Raising a lower bound with T1 and T2 operators, a few at a time: 5 electrons in 5 orbitals of H₃C···Cl···NH₂ with Cl 2.47 Å from C and 1.96 Å from N

The reacting complex H₃C···Cl···NH₂, with Cl 2.47 Å from C and 1.96 Å from N, in a straight line. Bond lengths in Å: C–H3 1.08. We keep 5 electrons in 5 localized ROHF/def2-SVP orbitals of the doublet, and freeze the other 30. Filled in the mean field: 1 = σ(C–H3), 2 = σ(Cl–N). Half filled: 3 = sp(C). Empty: 4 = σ*(Cl–N), 5 = σ*(C–H3).

Let a_p and b_p remove an up and a down electron from orbital p, and E_pq = a_p†a_q + b_p†b_q. Then H = Σ h_pq E_pq + ½ Σ (pq|rs) (E_pq E_rs − δ_qr E_ps) is defined by these rounded integrals, with h_pq = h_qp and (pq|rs) = (qp|rs) = (rs|pq). Any others are set to zero. That can drop small repulsion integrals, apart from their mean field, which we add to h. With that and the rounding, this H is only a model of the active space. Energies are in millihartree.
h11 = −2109, h22 = −1649, h33 = −1658, h44 = −1207, h55 = −1213, h12 = 18, h13 = −44, h14 = −20, h15 = −114, h23 = 86, h24 = −72, h25 = 3, h34 = −55, h35 = −30, h45 = −12
(11|11) = 699, (11|22) = 154, (11|33) = 444, (11|44) = 175, (11|55) = 632, (22|22) = 529, (22|33) = 210, (22|44) = 492, (22|55) = 152, (33|33) = 538, (33|44) = 237, (33|55) = 443, (44|44) = 504, (44|55) = 174, (55|55) = 627
(13|13) = 35, (14|14) = 3, (15|15) = 148, (23|23) = 22, (24|24) = 149, (34|34) = 42, (35|35) = 29, (45|45) = 2
(11|12) = −3, (11|13) = −10, (11|14) = 8, (11|15) = 3, (11|23) = −42, (11|24) = 24, (11|25) = −3, (11|34) = 77, (11|35) = 25, (11|45) = 4, (22|12) = 3, (22|13) = 13, (22|15) = 12, (22|23) = 46, (22|24) = −15, (22|34) = −63, (33|12) = −6, (33|13) = 30, (33|14) = 11, (33|15) = 96, (33|23) = −52, (33|24) = 27, (33|34) = 86, (33|35) = −6, (44|12) = 3, (44|13) = 15, (44|15) = 19, (44|23) = 43, (44|24) = −45, (44|34) = −61, (55|12) = −2, (55|13) = −14, (55|14) = 6, (55|15) = −5, (55|23) = −41, (55|24) = 23, (55|25) = −2, (55|34) = 78, (55|35) = 15
(12|13) = −4, (12|15) = −2, (12|23) = 2, (12|24) = −2, (12|34) = −2, (12|35) = −2, (13|14) = 9, (13|15) = 21, (13|23) = −5, (13|24) = 3, (13|25) = −2, (13|34) = 4, (13|35) = 18, (13|45) = 6, (14|15) = 5, (14|23) = −2, (14|24) = 3, (14|34) = 4, (14|35) = 6, (14|45) = 2, (15|23) = −11, (15|24) = 3, (15|25) = 2, (15|34) = 25, (15|35) = −20, (23|24) = −36, (23|34) = −26, (24|34) = 32, (25|35) = −3, (34|35) = −2, (35|45) = 8

E₀ is the lowest energy of this finite-basis H for 5 electrons with total spin 1/2. ⟨H⟩ is linear in the moments γ_pq = ⟨E_pq⟩ and Γ(pq|rs) = ⟨E_pq E_rs⟩ − δ_qr γ_ps, the spin-free one- and two-electron reduced density matrices (RDMs). As H is real, we can take the state to be real, with γ_pq = γ_qp and Γ(pq|rs) = Γ(rs|pq) = Γ(qp|sr). Minimizing ⟨H⟩ over all values of the moments that meet a chosen set of necessary conditions is a semidefinite program, and gives a lower bound (the variational 2-RDM method, or bootstrap).

Our operators are the excitations E_pq, the triplet excitations M_pq = √6 b_p†a_q, the singlet pairs S_pq = b_q a_p + b_p a_q, the triplet pairs T_pq = √6 a_q a_p, the hole pairs S† and T†, and c_p = √2 a_p and c†. The square roots only clear fractions. Averaging a state over all directions of its spin leaves γ and Γ unchanged, so we always do so, for trial states too. Then γ and Γ determine the averages of our operators' products, through ⟨a_p†a_q⟩ = γ_pq/2, ⟨a_p†b_r†b_s a_q⟩ = [2Γ(pq|rs) + Γ(ps|rq)]/6 and ⟨a_p†a_r†a_s a_q⟩ = [Γ(pq|rs) − Γ(ps|rq)]/6, and the same with a and b exchanged.

The N-representability conditions that we impose are:
- Sum rules, two for the number of electrons and one for the total spin: Σ γ_pp = 5, Σ_r Γ(pq|rr) = 4γ_pq and Σ Γ(pq|qp) = −4.
- The square O†O has ⟨O†O⟩ ≥ 0 for every real combination O of the operators in a chosen basis, so that their moment matrix ⟨A†B⟩ is positive semidefinite. It has a block for each type of operator, and the constant 1 counts as type E. Complete blocks give the P (S, T), Q (S†, T†) and G (E, M) conditions.

For a cubic operator O, the three-body terms cancel in the anticommutator {O†, O} = O†O + OO†, which we take as its square. So ⟨{O†, O}⟩ ≥ 0 is one more condition on the same moments (Erdahl). Cubic operators in the basis get blocks of their own, with entries ⟨{A†, B}⟩. The blocks Ec and Ma hold the products E_pq c_r (spin 1/2) and M_pq a_r (spin 3/2), and if complete they give the T2 condition. Sc and Ta hold S_pq c_r (spin 1/2) and T_pq a_r (spin 3/2), and give T1. Not all are independent, as S_pq c_r + S_qr c_p + S_rp c_q = 0. As in the T2′ condition, block Ec can also take linear operators L′ and L″, through ⟨(O + L′)†(O + L′) + (O + L″)(O + L″)†⟩ ≥ 0.

This H is small enough to diagonalize, so we do that first. To make a trial state, we take the main kets of the exact lowest state, and optimize and round their amplitudes. This trial state, which we don't normalize, gives an upper bound. In its kets, pq creates the singlet pair a_p†b_q† + a_q†b_p†, pp creates a_p†b_p†, and a lone p creates a_p†.
ψ = 500|11 22 3⟩ − 79|11 44 3⟩ − 43|22 55 3⟩ + 40|11 23 4⟩ − 24|11 33 4⟩ + 23|11 44 2⟩ + 15|11 24 3⟩ − 14|11 22 4⟩ + 13|22 35 1⟩ + 12|11 33 2⟩ − 9|15 22 4⟩ + 9|22 33 5⟩ − 8|22 55 1⟩ + 7|44 55 3⟩ + 6|15 22 3⟩ − 3|14 22 5⟩ + 3|22 33 4⟩ − 3|23 55 4⟩ + 2|12 44 3⟩ − 2|13 22 4⟩ − 2|14 33 2⟩ − 2|15 33 2⟩ + 2|22 33 1⟩ + 2|22 44 1⟩ − 2|22 45 3⟩ + 2|33 55 4⟩ − 2|35 44 1⟩ − 2|44 55 2⟩ + |12 33 5⟩ + |12 55 3⟩ + |15 44 2⟩ − |22 44 3⟩ − |24 55 3⟩ − |33 44 5⟩ − |33 45 1⟩ + |44 55 1⟩
Its energy is U ≈ −6124.118, and its correlation energy, counted from its first ket, is 45. The orbitals hold 1.98, 1.94, 1.00, 0.07 and 0.02 electrons, each rounded separately. By the gap we mean U minus the lower bound, and by a gain or loss a rise or fall of the lower bound. We also use E₀ to judge our progress and decide when to stop.

We start with every linear and quadratic operator in the basis. The bound is then −6127.46.

At each step we look for single operators or small groups that would rule out the current minimizer, and shortlist them, mainly by cheap estimates that use ψ. We try each candidate by solving again, and keep the one that raises the bound most per operator. Those that we show or work through are picked afterwards: the winner, and a sample that favours large gains and violations. Choices are made before rounding, and ties or very near ties are broken arbitrarily. Gains, losses and computed bounds follow from the rounded gaps, so a very small gain or loss shows as zero. Moments, matrix entries, weights and other diagnostics are each rounded from unrounded values, so they can disagree in the last digits, or show as zero when small. Numbers are computed in floating point unless they are called proved. Proved bounds are rounded outwards, and the windows between them come from the printed numbers, as do percentages. By the minimizer we mean the optimal moments, taken near their analytic centre if they aren't unique.

In tables, O combines the new operators, and perhaps some already in the basis, so that its square has a negative average at the minimizer.

Steps 1 to 10, showing only what we keep:
step | gap | add | O | ⟨{O†, O}⟩ | in ψ | gain
1 | 3.34 | S24c3, S44c2 | S24c3 + 0.5 S44c2 | −0.013 | 0.0028 | 0.18
2 | 3.16 | M11a5, M31a3 | M11a5 − 0.05 M31a3 | −0.0077 | 0.0045 | 0.18
3 | 2.978 | T23a4 | T23a4 | −0.012 | 0.0003 | 0.101
4 | 2.877 | S11c5 | S11c5 | −0.0036 | 0.0017 | 0.112
5 | 2.765 | S34c5 | S11c5 + 0.1 S34c5 | −0.0074 | 0.016 | 0.307
6 | 2.458 | S55c3 | S11c5 + 0.02 S34c5 − 0.02 S55c3 | −0.0021 | 0.00032 | 0.126
7 | 2.332 | S44c5 | S11c5 + 0.03 S44c5 | −0.0068 | 0.0076 | 0.078
8 | 2.254 | M51a3 | M11a5 − 0.04 M31a3 + 0.02 M51a3 | −0.0011 | 0.0028 | 0.075
9 | 2.179 | M41a3 | M11a5 − 0.04 M31a3 − 0.02 M41a3 + 0.02 M51a3 | −0.0013 | 0.0033 | 0.074
10 | 2.105 | S22c3, S33c2, S34c2 | S34c2 − 0.5 S44c2 − 0.3 S33c2 + 0.1 S22c3 | −0.022 | 0.0020 | 0.233

The dual solution is a certificate: it writes ⟨H⟩ as the bound plus nonnegative terms, such as weighted squares. A term's slack is its value in ψ, so the slacks add up to the gap and show where the bound, or ψ, falls short. In a tight certificate, an operator's square can therefore have a large weight only if the operator nearly annihilates ψ. A certificate's split into squares isn't unique, so squares that we quote in different places can come from different splits.

Step 11. The gap is 1.872. We try 51 candidates, and show 7.
Terms with most slack, taking at most one from each block: the square of M24 − 0.55 M15 − 0.16 M42 + 0.11 M33 + … with weight 78 has 0.26; the square of E44 + E22 + 0.33 E15 − 1.61 + … with weight 165 has 0.26; the square of M11a5 − 0.04 M31a3 + … with weight 89 has 0.26.
add | O | ⟨{O†, O}⟩ | in ψ | gain
E31c5, E35c5, E45c1 | E31c5 − 0.7 E45c1 + 0.1 E35c5 | −0.011 | 0.0061 | 0.040
M41a5 | M41a5 | −0.011 | 0.0031 | 0.039
S13c5 | S13c5 − 0.03 S55c3 | −0.0073 | 0.0022 | 0.064
S23c5 | S34c2 − 0.6 S44c2 − 0.2 S33c2 − 0.12 S23c5 + 0.1 S22c3 + 0.02 S34c5 | −0.00052 | 0.0028 | 0.007
S33c4 | S33c4 | −0.018 | 0.016 | 0.067
S35c1 | S35c1 + 0.03 S55c3 | −0.0058 | 0.0024 | 0.040
S44c3 | S34c2 + 0.05 S22c3 − 0.05 S44c3 | −0.0038 | 0.00033 | 0.170
We keep S44c3, which takes three electrons from sp(C) and σ*(Cl–N).

Step 12. The gap is 1.702. We try 50 candidates, and show 10.
Slack in each block or other part of the certificate, leaving out any that rounds to zero: E 0.55, M 0.32, S 0.13, S† 0.26, T 0.12, Ma 0.24, Sc 0.06, Ta 0.02.
(a) The minimizer has Γ(11|14) = −0.005 (0.004 in ψ; coefficient 16 in ⟨H⟩, counting every term with this moment). For A = S11c5, B = S14c5 and C = S55c3,
⟨{A†, A}⟩ = 8 − 8γ11 − 4γ55 + 4Γ(11|11) + 4Γ(11|55) = 0.0024
⟨{A†, B}⟩ = −4γ14 + 4Γ(11|14) + 2Γ(14|55) = −0.0061, ⟨{B†, B}⟩ = 4 − 2γ11 − 2γ44 − 2γ55 + 2Γ(11|44) + Γ(11|55) + 2Γ(14|41) + Γ(44|55) = 0.010
⟨{A†, C}⟩ = −4Γ(13|15) = 0.067, ⟨{B†, C}⟩ = −2Γ(13|45) − 2Γ(15|43) = 0.00, ⟨{C†, C}⟩ = 8 − 4γ33 − 8γ55 + 4Γ(33|55) + 4Γ(55|55) = 3.99
So O = A + 0.5B − 0.02C has ⟨{O†, O}⟩ = −0.0023, against 0.0010 in ψ.
Adding S14c5 gains 0.011.
(b) The minimizer has Γ(23|33) = −0.037 (−0.029 in ψ; coefficient −104 in ⟨H⟩). For A = S33c4, B = S34c2 and C = S44c3,
⟨{A†, A}⟩ = 8 − 8γ33 − 4γ44 + 4Γ(33|33) + 4Γ(33|44) = −0.006
⟨{A†, B}⟩ = 2γ23 − 2Γ(23|33) + 2Γ(24|43) = 0.014, ⟨{B†, B}⟩ = 4 − 2γ22 − 2γ33 − 2γ44 + Γ(22|33) + Γ(22|44) + 2Γ(33|44) + 2Γ(34|43) = 0.026
⟨{A†, C}⟩ = 4γ34 − 4Γ(33|34) − 4Γ(34|44) = −0.09, ⟨{B†, C}⟩ = 2γ24 + 2Γ(23|34) − 2Γ(24|44) = 0.26, ⟨{C†, C}⟩ = 8 − 4γ33 − 8γ44 + 4Γ(33|44) + 4Γ(44|44) = 3.93
So O = A − 0.7B + 0.1C has ⟨{O†, O}⟩ = −0.028, against 0.011 in ψ.
Adding S33c4 gains 0.158.
(c) The minimizer has γ34 = −0.045 (−0.041 in ψ; coefficient −110 in ⟨H⟩) and Γ(44|55) = 0.011 (0.002 in ψ). For A = E31c5 and B = E41c5,
⟨{A†, A}⟩ = 2γ33 + Γ(11|55) + 2Γ(13|31) − Γ(33|55) = 0.001
⟨{A†, B}⟩ = 2γ34 + 2Γ(13|41) − Γ(34|55) = −0.0074, ⟨{B†, B}⟩ = 2γ44 + Γ(11|55) + 2Γ(14|41) − Γ(44|55) = 0.003
So O = A + 0.9B has ⟨{O†, O}⟩ = −0.010, against 0.0055 in ψ.
Adding E31c5 and E41c5 gains 0.018, though neither helps alone.
Gains from other candidates: M41a5 → 0.013; M43a5 → 0.017; S13c5 → 0.071; S14c3 → 0.012; S15c3 → 0.017; S24c1 → 0.039; T12a4 → 0.021.
We keep S33c4, which takes three electrons from sp(C) and σ*(Cl–N). The new certificate has S33c4 in the square of S24c3 − 0.9 S11c5 + 0.76 S34c2 − 0.3 S33c4 + …, with weight 26, and its cross terms with S33c4 supply 32 of the coefficient 86 of Γ(23|44) in ⟨H⟩.

Step 13. The gap is 1.544. We try 51 candidates, and show 6.
Gains from some candidates: E31c1, E31c5 and E35c1 → 0.022; M41a5 → 0.009; S11c3, S13c5 and S35c1 → 0.115; S13c5 → 0.047; S15c4 → 0.006; T12a5 → 0.007.
A larger group can help where its members can't. So when progress is slow, we may also add many of a block's operators at once, and repeatedly drop those that the certificate needs least. Of the groups along the way that are small enough for one step (never over 14) and keep over 15% of the gain that the pruning starts with, we take the one that gains most per operator. Blocks that are hardly violated or lack fewer than four operators are left out. A dash means that the operators added gain too little to be worth pruning, or that pruning left no such group. In block Ec the pruning starts from only 64 of the missing operators.
block | lowest eigenvalue if complete | missing operators | gain from all | group left by pruning | its gain | per operator
Ec | −0.029 | 135 | 1.417 | – | – | –
Ma | −0.019 | 46 | 0.692 | M11a3, M13a5, M22a3, M22a4, M23a4, M31a4, M32a3, M33a4, M33a5, M42a3, M42a4, M43a4, M51a5, M53a5 | 0.282 | 0.020
Sc | −0.028 | 39 | 1.013 | S11c3, S13c5, S22c1, S24c5, S25c1, S33c1, S33c5, S34c1, S35c1, S44c1 | 0.378 | 0.038
Ta | −0.0081 | 9 | 0.058 | – | – | –
We keep S13c5, which takes three electrons from σ(C–H3), sp(C) and σ*(C–H3).

Step 14. The gap is 1.497. We try 51 candidates, and show 11.
(a) The minimizer has Γ(11|44) = 0.113 (0.128 in ψ) and Γ(11|34) = −0.088 (−0.082 in ψ; coefficient 154 in ⟨H⟩). For A = S13c5 and B = S14c5,
⟨{A†, A}⟩ = 4 − 2γ11 − 2γ33 − 2γ55 + 2Γ(11|33) + Γ(11|55) + 2Γ(13|31) + Γ(33|55) = 0.005
⟨{A†, B}⟩ = −2γ34 + 2Γ(11|34) + 2Γ(13|41) + Γ(34|55) = −0.0116, ⟨{B†, B}⟩ = 4 − 2γ11 − 2γ44 − 2γ55 + 2Γ(11|44) + Γ(11|55) + 2Γ(14|41) + Γ(44|55) = 0.006
So O = A + B has ⟨{O†, O}⟩ = −0.012, against 0.0041 in ψ.
Adding S14c5 gains 0.063.
(b) The minimizer has Γ(13|35) = −0.059 (−0.040 in ψ; coefficient 36 in ⟨H⟩) and Γ(11|55) = 0.0004 (0.0021 in ψ). For A = S13c5, B = S55c3, C = S34c5 and D = S55c4,
⟨{A†, A}⟩ = 4 − 2γ11 − 2γ33 − 2γ55 + 2Γ(11|33) + Γ(11|55) + 2Γ(13|31) + Γ(33|55) = 0.00495
⟨{A†, B}⟩ = 2γ15 − 2Γ(13|35) − 2Γ(15|33) − 2Γ(15|55) = 0.1217, ⟨{B†, B}⟩ = 8 − 4γ33 − 8γ55 + 4Γ(33|55) + 4Γ(55|55) = 3.99
⟨{A†, C}⟩ = −2γ14 + 2Γ(13|34) + 2Γ(14|33) + Γ(14|55) = −0.0359, ⟨{B†, C}⟩ = 2γ45 − 2Γ(33|45) − 2Γ(34|53) − 2Γ(45|55) = −0.004, ⟨{C†, C}⟩ = 4 − 2γ33 − 2γ44 − 2γ55 + 2Γ(33|44) + Γ(33|55) + 2Γ(34|43) + Γ(44|55) = 1.94
⟨{A†, D}⟩ = −2Γ(14|35) − 2Γ(15|34) = 0.0808, ⟨{B†, D}⟩ = −4γ34 + 4Γ(34|55) = 0.17, ⟨{C†, D}⟩ = 2γ35 − 2Γ(34|45) − 2Γ(35|44) − 2Γ(35|55) = 0.00, ⟨{D†, D}⟩ = 8 − 4γ44 − 8γ55 + 4Γ(44|55) + 4Γ(55|55) = 7.73
So O = A − 0.03B + 0.02C − 0.01D has ⟨{O†, O}⟩ = −0.00016, against 0.0023 in ψ.
Adding S55c4 gains 0.027.
(c) The minimizer has γ44 = 0.0669 (0.0651 in ψ) and Γ(11|44) = 0.113 (0.128 in ψ). For A = T23a4 and B = T14a5,
⟨{A†, A}⟩ = 6 − 3γ22 − 3γ33 − 3γ44 + Γ(22|33) + Γ(22|44) − Γ(23|32) − Γ(24|42) + Γ(33|44) − Γ(34|43) = 0
⟨{A†, B}⟩ = −Γ(12|53) + Γ(13|52) = −0.0031, ⟨{B†, B}⟩ = 6 − 3γ11 − 3γ44 − 3γ55 + Γ(11|44) + Γ(11|55) − Γ(14|41) − Γ(15|51) + Γ(44|55) − Γ(45|54) = 0.003
So O = A + 0.6B has ⟨{O†, O}⟩ = −0.0026, against 0.0016 in ψ.
Adding T14a5 gains 0.011.
Gains from other candidates: M43a5 → 0.043; S12c5, S14c5 and S35c1 → 0.121; S22c1 → 0.021; S23c5 → 0.028; S24c1 → 0.024; S25c3 → 0.028; S44c1 → 0.026; S45c2 → 0.016.
We keep S14c5, which takes three electrons from σ(C–H3), σ*(Cl–N) and σ*(C–H3). Since S14c5 takes an electron from the nearly empty σ*(C–H3), and its adjoint puts an electron into the nearly full σ(C–H3), both nearly annihilate ψ, and its square averages to only 0.0020 there. The new certificate has S14c5 in the square of S44c2 − 0.78 S34c2 − 0.69 S13c5 − 0.3 S14c5 + …, with weight 15, and its cross terms with S14c5 supply 13 of the coefficient 18 of Γ(13|41) in ⟨H⟩.

Step 15. The gap is 1.434. We try 50 candidates, and show 8.
(a) The minimizer has Γ(22|55) = 0.022 (0.033 in ψ) and Γ(12|31) = 0.046 (0.039 in ψ; coefficient −8 in ⟨H⟩). For A = S25c1 and B = S13c5,
⟨{A†, A}⟩ = 4 − 2γ11 − 2γ22 − 2γ55 + Γ(11|22) + Γ(11|55) + 2Γ(22|55) + 2Γ(25|52) = −0.0020
⟨{A†, B}⟩ = γ23 − Γ(11|23) − Γ(12|31) − Γ(23|55) − Γ(25|53) = −0.0045, ⟨{B†, B}⟩ = 4 − 2γ11 − 2γ33 − 2γ55 + 2Γ(11|33) + Γ(11|55) + 2Γ(13|31) + Γ(33|55) = 0.005
So O = A + 0.5B has ⟨{O†, O}⟩ = −0.0053, against 0.0031 in ψ.
Adding S25c1 gains 0.023.
(b) The minimizer has γ13 = −0.013 (−0.004 in ψ; coefficient −88 in ⟨H⟩). For A = S11c5, B = S24c5 and C = S13c5,
⟨{A†, A}⟩ = 8 − 8γ11 − 4γ55 + 4Γ(11|11) + 4Γ(11|55) = 0.0022
⟨{A†, B}⟩ = 4Γ(12|14) = −0.0053, ⟨{B†, B}⟩ = 4 − 2γ22 − 2γ44 − 2γ55 + 2Γ(22|44) + Γ(22|55) + 2Γ(24|42) + Γ(44|55) = 0.007
⟨{A†, C}⟩ = −4γ13 + 4Γ(11|13) + 2Γ(13|55) = 0.0031, ⟨{B†, C}⟩ = 2Γ(12|34) + 2Γ(14|32) = 0.0011, ⟨{C†, C}⟩ = 4 − 2γ11 − 2γ33 − 2γ55 + 2Γ(11|33) + Γ(11|55) + 2Γ(13|31) + Γ(33|55) = 0.005
So O = A + 0.6B − 0.5C has ⟨{O†, O}⟩ = −0.0042, against 0.0026 in ψ.
Adding S24c5 gains 0.039.
(c) The minimizer has γ13 = −0.013 (−0.004 in ψ; coefficient −88 in ⟨H⟩) and Γ(12|13) = −0.006 (−0.001 in ψ; coefficient −8 in ⟨H⟩). For A = S11c5, B = S13c5 and C = S23c5,
⟨{A†, A}⟩ = 8 − 8γ11 − 4γ55 + 4Γ(11|11) + 4Γ(11|55) = 0.0022
⟨{A†, B}⟩ = −4γ13 + 4Γ(11|13) + 2Γ(13|55) = 0.003, ⟨{B†, B}⟩ = 4 − 2γ11 − 2γ33 − 2γ55 + 2Γ(11|33) + Γ(11|55) + 2Γ(13|31) + Γ(33|55) = 0.005
⟨{A†, C}⟩ = 4Γ(12|13) = −0.024, ⟨{B†, C}⟩ = −2γ12 + 2Γ(12|33) + Γ(12|55) + 2Γ(13|32) = 0.006, ⟨{C†, C}⟩ = 4 − 2γ22 − 2γ33 − 2γ55 + 2Γ(22|33) + Γ(22|55) + 2Γ(23|32) + Γ(33|55) = 0.09
So O = A − 0.4B + 0.3C has ⟨{O†, O}⟩ = −0.0071, against 0.0084 in ψ.
Adding S23c5 gains 0.057.
Gains from other candidates: M31a4 → 0.029; S12c5 and S35c1 → 0.058; S33c1 → 0.006; S33c5 → 0.053; S35c1 → 0.029.
We keep S23c5, which takes three electrons from σ(Cl–N), sp(C) and σ*(C–H3).

Step 16. The gap is 1.377. We try 69 candidates.
The off-diagonal moments that lower the minimizer's energy most, relative to ψ, are Γ(11|34) = −0.088 (−0.082 in ψ; coefficient 154 in ⟨H⟩), γ23 = −0.044 (−0.039 in ψ; coefficient 172 in ⟨H⟩), Γ(13|35) = −0.058 (−0.040 in ψ; coefficient 36 in ⟨H⟩) and Γ(15|34) = −0.042 (−0.029 in ψ; coefficient 50 in ⟨H⟩).
As a check, we then solve for each operator not yet in block Sc, with these gains: S11c2 → 0.008; S11c3 → 0.031; S11c4 → 0.007; S12c3 → 0.025; S12c4 → 0.007; S12c5 → 0.024; S13c2 → 0.019; S13c4 → 0.025; S14c2 → 0.005; S14c3 → 0.013; S15c2 → 0.020; S15c3 → 0.029; S15c4 → 0.003; S22c1 → 0.025; S22c4 → 0.038; S22c5 → 0.002; S23c1 → 0.007; S23c4 → 0.000; S24c1 → 0.007; S24c5 → 0.013; S25c1 → 0.018; S25c3 → 0.002; S25c4 → 0.004; S33c1 → 0.006; S33c5 → 0.008; S34c1 → 0.011; S35c1 → 0.029; S35c2 → 0.002; S35c4 → 0.002; S44c1 → 0.027; S45c1 → 0.003; S45c2 → 0.002; S45c3 → 0.002; S55c1 → 0.002; S55c2 → 0.001; S55c4 → 0.029.
The best of these is also the best of our candidates. We keep S22c4, which takes three electrons from σ(Cl–N) and σ*(Cl–N). Since S22c4 takes an electron from the nearly empty σ*(Cl–N), and its adjoint puts an electron into the nearly full σ(Cl–N), both nearly annihilate ψ, and its square averages to only 0.014 there. The new certificate has S22c4 in the square of S24c3 + 0.72 S44c2 + 0.44 S34c2 − 0.3 S22c4 + …, with weight 29, and its cross terms with S22c4 supply 49 of the coefficient 92 of Γ(22|23) in ⟨H⟩.

Step 17. The gap is 1.339. We try 69 candidates, and show 4.
Terms with most slack: the square of M11a5 − 0.04 M31a3 + … with weight 96 has 0.26; the square of E44 + 0.99 E22 − 0.45 E24 − 2.02 + … with weight 195 has 0.20.
Gains from some candidates: S12c5 → 0.024; S13c4 → 0.032; T12a5, T23a5 and T24a5 → 0.008; T24a5 → 0.002.
We again add many operators at once and prune them. In block Ec the pruning starts from only 64 of the missing operators.
block | lowest eigenvalue if complete | missing operators | gain from all | group left by pruning | its gain | per operator
Ec | −0.029 | 135 | 1.212 | – | – | –
Ma | −0.014 | 46 | 0.524 | M11a3, M13a5, M22a3, M22a4, M23a4, M31a4, M32a3, M33a4, M33a5, M42a3, M42a4, M43a4, M51a5, M53a5 | 0.211 | 0.015
Sc | −0.027 | 35 | 0.808 | S11c3, S24c1, S33c1, S35c1 | 0.164 | 0.041
Ta | −0.0060 | 9 | 0.028 | – | – | –
We keep S11c3, S24c1, S33c1 and S35c1.

Step 18. The gap is 1.175. We try 51 candidates, and show 13.
(a) The minimizer has γ44 = 0.0669 (0.0651 in ψ) and Γ(13|44) = −0.010 (−0.001 in ψ; coefficient 30 in ⟨H⟩). For A = T23a4 and B = T12a4,
⟨{A†, A}⟩ = 6 − 3γ22 − 3γ33 − 3γ44 + Γ(22|33) + Γ(22|44) − Γ(23|32) − Γ(24|42) + Γ(33|44) − Γ(34|43) = 0
⟨{A†, B}⟩ = 3γ13 + Γ(12|23) − Γ(13|22) − Γ(13|44) + Γ(14|43) = 0.0054, ⟨{B†, B}⟩ = 6 − 3γ11 − 3γ22 − 3γ44 + Γ(11|22) + Γ(11|44) − Γ(12|21) − Γ(14|41) + Γ(22|44) − Γ(24|42) = 0.026
So O = A − 0.2B has ⟨{O†, O}⟩ = −0.0011, against 0.00085 in ψ.
Adding T12a4 gains 0.003.
(b) The minimizer has Γ(35|53) = −0.0055 (−0.0071 in ψ; coefficient 29 in ⟨H⟩). For A = T13a5,
⟨{A†, A}⟩ = 6 − 3γ11 − 3γ33 − 3γ55 + Γ(11|33) + Γ(11|55) − Γ(13|31) − Γ(15|51) + Γ(33|55) − Γ(35|53) = −0.0040
So O = A has ⟨{O†, O}⟩ = −0.0040, against 0.00029 in ψ.
Adding T13a5 gains 0.112.
(c) The minimizer has Γ(22|55) = 0.021 (0.033 in ψ). For A = S25c1 and B = S12c5,
⟨{A†, A}⟩ = 4 − 2γ11 − 2γ22 − 2γ55 + Γ(11|22) + Γ(11|55) + 2Γ(22|55) + 2Γ(25|52) = −0.006
⟨{A†, B}⟩ = −2 + γ11 + γ22 + γ55 − Γ(11|22) − Γ(12|21) + Γ(15|51) − Γ(22|55) − Γ(25|52) = 0.003, ⟨{B†, B}⟩ = 4 − 2γ11 − 2γ22 − 2γ55 + 2Γ(11|22) + Γ(11|55) + 2Γ(12|21) + Γ(22|55) = 0.00
So O = A − 0.3B has ⟨{O†, O}⟩ = −0.0078, against 0.0028 in ψ.
Adding S12c5 and S25c1 gains 0.057, and separately they gain 0.025 and 0.024.
Gains from other candidates: E25c1 → 0.001; E45c1 → 0.000; M22a3, M52a5 and M53a5 → 0.031; M31a5 → 0.104; S12c5 → 0.025; S22c1 → 0.044; S22c5 → 0.004; S23c1 → 0.008; S24c5 → 0.032; S25c1 → 0.024.
We keep T13a5, which takes three electrons from σ(C–H3), sp(C) and σ*(C–H3). The new certificate has T13a5 in the square of T13a5 − 0.26 T23a4, with weight 71.

Step 19. The gap is 1.063. We try 50 candidates, and show 11.
Slack by part: E 0.33, M 0.20, S 0.05, S† 0.10, Ma 0.15, Sc 0.19, Ta 0.04.
(a) The minimizer has Γ(12|31) = 0.044 (0.039 in ψ; coefficient −8 in ⟨H⟩) and γ23 = −0.0425 (−0.0392 in ψ; coefficient 172 in ⟨H⟩). For A = S13c5, B = S12c5 and C = S55c3,
⟨{A†, A}⟩ = 4 − 2γ11 − 2γ33 − 2γ55 + 2Γ(11|33) + Γ(11|55) + 2Γ(13|31) + Γ(33|55) = 0.0051
⟨{A†, B}⟩ = −2γ23 + 2Γ(11|23) + 2Γ(12|31) + Γ(23|55) = 0.0070, ⟨{B†, B}⟩ = 4 − 2γ11 − 2γ22 − 2γ55 + 2Γ(11|22) + Γ(11|55) + 2Γ(12|21) + Γ(22|55) = 0.006
⟨{A†, C}⟩ = 2γ15 − 2Γ(13|35) − 2Γ(15|33) − 2Γ(15|55) = 0.10, ⟨{B†, C}⟩ = −2Γ(13|25) − 2Γ(15|23) = −0.05, ⟨{C†, C}⟩ = 8 − 4γ33 − 8γ55 + 4Γ(33|55) + 4Γ(55|55) = 3.99
So O = A − 0.9B − 0.03C has ⟨{O†, O}⟩ = −0.0077, against 0.0043 in ψ.
Adding S12c5 gains 0.021.
(b) The minimizer has γ13 = −0.0061 (−0.0037 in ψ; coefficient −88 in ⟨H⟩). For A = M11a5, B = M31a5, C = M31a3 and D = M41a3,
⟨{A†, A}⟩ = 3γ11 − 3Γ(11|11) − Γ(11|55) − 2Γ(15|51) = 0.0050
⟨{A†, B}⟩ = 3γ13 − 3Γ(11|13) − 2Γ(13|55) − Γ(15|53) = −0.00232, ⟨{B†, B}⟩ = 3γ33 − 2Γ(11|33) + Γ(11|55) − Γ(13|31) − Γ(15|51) − 2Γ(33|55) − Γ(35|53) = 0.0012
⟨{A†, C}⟩ = −2Γ(13|35) − Γ(15|33) = 0.097, ⟨{B†, C}⟩ = Γ(11|35) − Γ(13|51) − 3Γ(33|35) = −0.015, ⟨{C†, C}⟩ = 3γ33 − Γ(11|33) − 2Γ(13|31) − 3Γ(33|33) = 2.98
⟨{A†, D}⟩ = −2Γ(14|35) − Γ(15|34) = 0.054, ⟨{B†, D}⟩ = −3Γ(34|35) = −0.002, ⟨{C†, D}⟩ = 3γ34 − 2Γ(11|34) − Γ(13|41) − 3Γ(33|34) = 0.03, ⟨{D†, D}⟩ = 3γ44 + Γ(11|33) − 2Γ(11|44) − Γ(13|31) − Γ(14|41) − 2Γ(33|44) − Γ(34|43) = 2.89
So O = A + 0.9B − 0.03C − 0.02D has ⟨{O†, O}⟩ = −0.0014, against 0.0028 in ψ.
Adding M31a5 gains 0.069.
Gains from other candidates: E25c1 and E31c5 → 0.002; M31a4 → 0.028; S12c3 → 0.014; S15c4 → 0.022; S22c1 → 0.048; S25c1 → 0.021; S33c5 → 0.033; S35c2 → 0.014; T23a5 → 0.019.
We keep M31a5, which takes two electrons from σ(C–H3) and σ*(C–H3) and puts one into sp(C). The new certificate has M31a5 in the square of M11a5 + 0.6 M31a5 − 0.03 M31a3 + …, with weight 55.

Step 20. The gap is 0.994. We try 51 candidates, and show 14.
Terms with most slack: the square of E44 + 0.99 E22 + 0.47 E15 − 1.99 + … with weight 134 has 0.16; the square of M15 − 0.58 M24 + 0.09 M42 − 0.09 M51 + … with weight 65 has 0.11.
(a) The minimizer has Γ(11|55) = 0.0007 (0.0021 in ψ). For A = T13a5 and B = T23a5,
⟨{A†, A}⟩ = 6 − 3γ11 − 3γ33 − 3γ55 + Γ(11|33) + Γ(11|55) − Γ(13|31) − Γ(15|51) + Γ(33|55) − Γ(35|53) = 0
⟨{A†, B}⟩ = −3γ12 + Γ(12|33) + Γ(12|55) − Γ(13|32) − Γ(15|52) = 0.0061, ⟨{B†, B}⟩ = 6 − 3γ22 − 3γ33 − 3γ55 + Γ(22|33) + Γ(22|55) − Γ(23|32) − Γ(25|52) + Γ(33|55) − Γ(35|53) = 0.09
So O = A − 0.07B has ⟨{O†, O}⟩ = −0.00041, against 0.00051 in ψ.
Adding T23a5 gains 0.013.
(b) The minimizer has Γ(11|55) = 0.0007 (0.0021 in ψ) and Γ(13|35) = −0.046 (−0.040 in ψ; coefficient 36 in ⟨H⟩). For A = S13c5, B = S11c3, C = S55c3 and D = S55c4,
⟨{A†, A}⟩ = 4 − 2γ11 − 2γ33 − 2γ55 + 2Γ(11|33) + Γ(11|55) + 2Γ(13|31) + Γ(33|55) = 0.00448
⟨{A†, B}⟩ = 2γ15 − 2Γ(11|15) + 2Γ(13|35) = −0.0921, ⟨{B†, B}⟩ = 8 − 8γ11 − 4γ33 + 4Γ(11|11) + 4Γ(11|33) = 4.00
⟨{A†, C}⟩ = 2γ15 − 2Γ(13|35) − 2Γ(15|33) − 2Γ(15|55) = 0.0957, ⟨{B†, C}⟩ = 4Γ(15|15) = −0.69, ⟨{C†, C}⟩ = 8 − 4γ33 − 8γ55 + 4Γ(33|55) + 4Γ(55|55) = 3.99
⟨{A†, D}⟩ = −2Γ(14|35) − 2Γ(15|34) = 0.095, ⟨{B†, D}⟩ = 0, ⟨{C†, D}⟩ = −4γ34 + 4Γ(34|55) = 0.18, ⟨{D†, D}⟩ = 8 − 4γ44 − 8γ55 + 4Γ(44|55) + 4Γ(55|55) = 7.70
So O = A + 0.02B − 0.02C − 0.01D has ⟨{O†, O}⟩ = −0.00034, against 0.00075 in ψ.
Adding S55c4 gains 0.059.
(c) The minimizer has Γ(12|31) = 0.045 (0.039 in ψ; coefficient −8 in ⟨H⟩) and Γ(25|53) = 0.0031 (0.0001 in ψ; coefficient −6 in ⟨H⟩). For A = E25c1 and B = E31c5,
⟨{A†, A}⟩ = 2γ22 − Γ(11|22) + Γ(11|55) + 2Γ(25|52) = −0.0026
⟨{A†, B}⟩ = −γ23 − Γ(12|31) − Γ(25|53) = −0.0054, ⟨{B†, B}⟩ = 2γ33 + Γ(11|55) + 2Γ(13|31) − Γ(33|55) = 0.006
So O = A + 0.5B has ⟨{O†, O}⟩ = −0.0065, against 0.0040 in ψ.
Adding E25c1 and E31c5 gains 0.004, and separately they gain 0.001 and 0.000.
Gains from other candidates: M12a5 → 0.020; M31a2 → 0.011; M31a4 → 0.018; M32a5 → 0.002; M33a5 → 0.011; S11c2 → 0.017; S12c5 → 0.022; S13c4 → 0.050; S23c1 → 0.007; S25c1 → 0.022; S45c2 → 0.009.
We keep S55c4, which takes three electrons from σ*(Cl–N) and σ*(C–H3).

Steps 21 to 23, showing only what we keep:
step | gap | add | O | ⟨{O†, O}⟩ | in ψ | gain
21 | 0.935 | S13c4 | S33c4 + 0.3 S13c4 + 0.05 S22c3 + 0.04 S44c3 | −0.0045 | 0.0080 | 0.052
22 | 0.883 | S22c1 | S24c1 − 0.5 S33c1 + 0.3 S34c2 − 0.13 S23c5 + 0.02 S22c3 + 0.013 S22c1 | −0.00061 | 0.0018 | 0.059
23 | 0.824 | S33c5 | S11c5 − 0.9 S13c5 + 0.9 S33c5 − 0.3 S23c5 − 0.03 S11c3 | −0.0040 | 0.0058 | 0.064

At steps 1 and 7 we also tried adding many operators at once and pruning them, but got no better small group. With 30 operators added, the bound is −6124.878 and the gap is 0.760. We stop here to keep the program small.

Gains from completing one block: Ec → 0.639; Ma → 0.253; Sc → 0.277; Ta → 0.072.
Completing every cubic block would leave a gap of 0.116.

Call an orbital full if it holds over 1.5 electrons in ψ, empty if under 0.5, and otherwise half-full. This is what the bound loses when a whole class of operators is taken out of the basis, leaving aside the constant and any linear operators:
block | takes electrons from | puts them into | operators | loss
Ma | empty, full | full | 1 | 0.077
Ma | full, half-full | half-full | 1 | 0.051
Ma | empty, full | half-full | 1 | 0.056
Ma | full, half-full | empty | 2 | 0.046
Sc | full, full, half-full | – | 2 | 0.537
Sc | empty, full, full | – | 3 | 0.561
Sc | empty, full, half-full | – | 6 | 1.308
Sc | empty, empty, full | – | 2 | 0.519
Sc | full, full, full | – | 1 | 0.072
Sc | full, half-full, half-full | – | 2 | 0.209
Sc | empty, half-full, half-full | – | 2 | 0.312
Sc | empty, empty, half-full | – | 3 | 0.833
Sc | empty, empty, empty | – | 2 | 0.110
Ta | empty, full, half-full | – | 2 | 0.421

The sum-of-squares certificate for the conditions that we chose, rounded to rational numbers and verified in exact arithmetic, proves E₀ ≥ −6124.879. These are some of its main squares:
weight | operator | slack
461 | E15 − 0.21 E55 − 0.21 E11 + 0.79 + … | 0.06
128 | S22† + 0.16 S44† + 0.12 S24† − 0.1 S34† + … | 0.02
83 | S34c2 + 0.36 S24c3 − 0.3 S44c2 − 0.24 S22c4 + … | 0.05
63 | S24c1 − 0.53 S33c1 − 0.21 S24c3 + 0.16 S33c5 + … | 0.06
36 | S13c5 − 0.8 S35c1 − 0.16 S33c5 + 0.14 S14c5 + … | 0.04
33 | S44c2 + 0.64 S24c3 − 0.33 S33c4 + 0.17 S35c1 + … | 0.03
The sum E11 + E55 counts the electrons in σ(C–H3) and σ*(C–H3) together, and that number fluctuates much less than its parts: its variance is 0.00087 in ψ, against 0.032 for E55 alone.
To see why S22† and S44† go together, note that S22†|11 44 3⟩ = S44†|11 22 3⟩. These kets have amplitudes −79 and 500 in ψ, so they cancel in S22† + 0.16 S44†. Its square averages to 0.0090 in ψ, against 0.10 for S22† alone.

With the trial state, we have proved −6124.879 ≤ E₀ ≤ −6124.118, a window of 0.761, or 1.7% of ψ's correlation energy. Our earlier diagonalization gave E₀ ≈ −6124.199, so the lower bound is off by 0.680 and the upper by 0.081.